The spin of seven strongly repelling electrons on an eight-dot piece of the square lattice

The dots, with one orbital each, lie on a square grid:

 1   2   3
 4   5   6
 7   8

The 10 nearest-neighbour bonds are 1–2–3, 4–5–6, 7–8, 1–4, 2–5, 3–6, 4–7 and 5–8. The Hamiltonian is H = −Σ tᵢⱼhᵢⱼ + U Σ nᵢ↑nᵢ↓, where hᵢⱼ = Σσ (c†ᵢσ cⱼσ + h.c.) hops along a bond. The hopping tᵢⱼ is 0.5 on 2–5 and 4–5, and 1 on the other bonds.

This finite Hubbard model holds seven electrons, and E(S) is its lowest energy with total spin S. Which spin does the ground state have at large U, and from which U on can that be proved?

Each U that suffices for the proof is rounded up, as are bounds marked ≤, and any U up to which a trial state wins is rounded down. Ratios and percentages come from the printed numbers.

The one-electron levels are ±2.29468, ±1.41421, ±1.11105 and 0 (twice). The fully polarized state fills the lowest seven, for an energy of −2.2947 at any U. There is one hole, and the product of the matrix elements −t is positive around every loop, so Nagaoka's theorem puts that state among the lowest at U = ∞. Let T be the hopping, P project on states with no doubly occupied dot, and Q = 1 − P. At U = ∞ only PTP is left.

S | multiplets in P | in Q | lowest of T | lowest of PTP
1/2 | 112 | 2240 | −9.6399 | −2.21721
3/2 | 112 | 1232 | −8.5288 | −2.24825
5/2 | 48 | 168 | −6.0036 | −2.27238
7/2 | 8 | 0 | −2.2947 | −2.29468

The octet wins at U = ∞, and since that state feels no repulsion, its energy E* ≈ −2.29468 is an upper bound at every U. For another spin, let γ be the height of PTP above E*, and κ the depth of T below E*, so that Q(H − E*)Q ≥ U − κ. With B = QTP, the Schur complement shows that this spin lies above E* once U > κ + ‖B(PTP − E*)⁻¹B†‖, and more crudely once U > κ + ‖B‖²/γ. For S = 5/2 the crude value is about 3.7089 + 9.28/0.02230. Keeping all of QHQ gives the exact U at which the spin passes E*. Each value is rounded up and verified (8.9 s in all), and covers every larger U.

S | κ | γ | ‖B‖² | U that suffices: crude | with the resolvent | with all of QHQ
1/2 | 7.3452 | 0.07747 | 21.41 | 284 | 88.6 | 80.9
3/2 | 6.2341 | 0.04643 | 16.70 | 366 | 93.3 | 86.6
5/2 | 3.7089 | 0.02230 | 9.28 | 420 | 91.1 | 86.8

So the ground state is an octet for every U ≥ 86.8. The crude test asks for 4.8 times that, and the resolvent for 1.07 times. Trial states show where full polarization fails. Moving the top electron to the lowest orbital with its spin reversed gains 3.7089, and costs U times the double occupancy Σ⟨nᵢ↑⟩⟨nᵢ↓⟩ = 0.8933×0.1067 + 2×0.7345×0.1405 + 2×0.6554×0.0946 + 0.7959×0.2041 + 2×0.7655×0.1095 ≈ 0.756. A Gutzwiller factor g on the doubly occupied amplitudes trades one for the other.

g | ⟨T⟩ − E* ≤ | double occupancy ≤ | beats E* for U <
1 | −3.7088 | 0.75581 | 4.90
0.7 | −3.5639 | 0.60264 | 5.91
0.5 | −3.1378 | 0.43624 | 7.19
0.3 | −2.1560 | 0.21787 | 9.89
0.2 | −1.4014 | 0.11017 | 12.72
0.1 | −0.5254 | 0.03003 | 17.49
0.05 | −0.0802 | 0.00768 | 10.44

The best state with one reversed spin beats E* up to U = 86.7. The threshold for full polarization therefore lies between 86.7 and 86.8. The table's best Gutzwiller state gets to 20% of the latter. Uncertified values of E(S) − E*, for the spins that depend on U, are:

U | S = 1/2 | S = 3/2 | S = 5/2
2 | −4.879 | −4.090 | −2.400
5 | −2.795 | −2.268 | −1.279
10 | −1.419 | −1.130 | −0.606
20 | −0.596 | −0.481 | −0.236
50 | −0.096 | −0.083 | −0.027
100 | 0.020 | 0.007 | 0.003
200 | 0.050 | 0.028 | 0.013

Other electron numbers N < 8 go the same way.

N | E* | other S | κ | γ | ‖B‖² | U with the resolvent | with all of QHQ
2 | −4.0797 (S = 0) | 1 | −0.3708 | 0.3708 | 0.00 | 0 | 0
3 | −4.9890 (S = 1/2) | 3/2 | −0.1691 | 0.1691 | 0.00 | 0 | 0
4 | −5.3901 (S = 1) | 0 | 2.0277 | 0.0825 | 15.71 | 60.9 | 56.4
4 | the same | 2 | −0.5702 | 0.5702 | 0.00 | 0 | 0
5 | −4.9928 (S = 1/2) | 3/2 | 2.1218 | 0.1709 | 10.53 | 30.3 | 26.5
5 | the same | 5/2 | −0.1729 | 0.1729 | 0.00 | 0 | 0
6 | −3.8983 (S = 2) | 0 | 5.7416 | 0.0446 | 20.56 | 161 | 154
6 | the same | 1 | 4.6305 | 0.0307 | 16.80 | 215 | 210
6 | the same | 3 | −0.1894 | 0.1894 | 0.00 | 0 | 0